A biaxial molecular magnet of spin 10 in a tilted field: bounds from sums of squares

A giant spin has the anisotropy D S_z² + E′(S_x² − S_y²), with D = −1 and E′ = 0.1, so that z is its easy axis and x its hard one. The Zeeman field is (50, 0, 2). On the 21 states of S = 10, with [S_x, S_y] = iS_z,
H = 0.1 S_x² − 0.1 S_y² − S_z² − 50 S_x − 2 S_z.
Bound the lowest eigenvalue E.

Bounds are rounded outwards (lower ones down, upper ones up). Gaps and percentages come from the printed numbers, unless stated otherwise.

A coherent state along the unit vector n has ⟨S_x²⟩ = 95 n_x² + 5, so ⟨H⟩ = 9.5 n_x² − 9.5 n_y² − 95 n_z² − 500 n_x − 20 n_z − 5. At n = (√0.9951, 0, 0.07), E ≤ −496.185. At the unrounded minimum the curvatures of ⟨H⟩/S are 29.32 and 46.32, so harmonic fluctuations would lower its −496.1859 by (√46.32 − √29.32)²/4, to −496.6697 (uncertified). With m the projection on the unrounded best n, the states m = 9 and 8 lie 37.8 and 76.9 above m = 10, and |⟨10|H|8⟩| ≈ 6.17. Mixing m ≥ 8 gives E ≤ −496.6772, m ≥ 6 gives E ≤ −496.6847 and m ≥ 2 gives E ≤ −496.6848.

Berezin–Lieb. H is an integral over coherent-state projectors, which resolve the identity, of a function found by S_x → 11 n_x and S_x² → 11·11.5 n_x² − 5.5. So E is at least that function's minimum on the sphere. The function is 12.65 n_x² − 12.65 n_y² − 126.5 n_z² − 550 n_x − 22 n_z + 5.5. Adding 263.12 (n² − 1) and completing squares, E ≥ 5.5 − 263.12 − 275²/275.77 − 11²/136.62 ≥ −532.738.

Real squares. Adding 2.3 times the Casimir S_x² + S_y² + S_z² = 110 gives H + 253 = 2.4 S_x² + 2.2 S_y² + 1.3 S_z² − 50 S_x − 2 S_z. Completing each square, E ≥ −253 − 25²/2.4 − 1²/1.3 ≥ −514.186. Equality would need the sharp values S_x ≈ 10.4, S_y = 0 and S_z ≈ 0.769, against ΔS_y ΔS_z ≥ |⟨S_x⟩|/2 ≈ 5.2.

Complex squares are positive too, and bring in the commutators:
A = 2.4238 S_x + 0.212 iS_y − 24.1457, A†A = 5.87480644 S_x² + 0.044944 S_y² − 117.04869532 S_x − 0.5138456 S_z + 583.01482849,
B = 1.3238 S_z − 1.7086 iS_y − 0.894, B†B = 2.91931396 S_y² + 1.75244644 S_z² − 2.26184468 S_x − 2.3669544 S_z + 0.799236.
With 2.3238 times the Casimir,
H + 255.618 = 2.4238 S_x² + 2.2238 S_y² + 1.3238 S_z² − 50 S_x − 2 S_z = A†A/2.4238 + B†B/1.3238 + r S_y² − 24.1457²/2.4238 − 0.894²/1.3238,
where r = 2.2238 − 0.212²/2.4238 − 1.7086²/1.3238 ≈ 4.2×10⁻⁶ > 0. So E ≥ −255.618 − 24.1457²/2.4238 − 0.894²/1.3238 ≥ −496.760.

Diagonalization gives E ≤ −496.684856, which is about 0.499 below the best coherent state's −496.1859. Gaps are shares of that 0.499. The ground state's unrounded moments give ⟨A†A/2.4238⟩ ≈ 0.064, ⟨B†B/1.3238⟩ ≈ 0.010 and ⟨r S_y²⟩ ≈ 1.7×10⁻⁵. The harmonic estimate is too high by 3.0%. The best sums of squares of polynomials of degree d in the spin give these bounds, beside the (uncertified) moments of their dual solutions. Each row has its own certificate, which isn't printed, so d = 1 can beat the rounded squares above.
d | operators | E ≥ | gap | ⟨S_x²⟩ | ⟨S_y²⟩ | ⟨S_z²⟩ | ⟨S_x⟩ | ⟨S_z⟩ | time
1 | 4 | −496.759242 | 15% | 99.26 | 3.86 | 6.88 | 9.96 | 0.68 | 20 ms
2 | 9 | −496.684857 | 0.00020% | 99.33 | 3.99 | 6.67 | 9.96 | 0.68 | 50 ms
exact | – | −496.684857 | – | 99.33 | 3.99 | 6.67 | 9.96 | 0.68 | –

For other spins, with the linear terms multiplied by S/10, the energy, that scale and each method's gap are below. The row S = 10 uses the figures above, and the others unrounded ones.
S | E ≤ | scale | Berezin–Lieb | real squares | d = 1 | d = 2
5/2 | −32.133 | 0.0948 | 9053% | 4249% | 73% | ≤0.01%
5 | −125.643 | 0.228 | 7780% | 3729% | 32% | ≤0.01%
10 | −496.684 | 0.499 | 7225% | 3507% | 15% | 0.00020%
20 | −1974.839 | 1.04 | 6964% | 3404% | 7.2% | ≤0.01%
40 | −7875.427 | 2.14 | 6837% | 3355% | 3.6% | ≤0.01%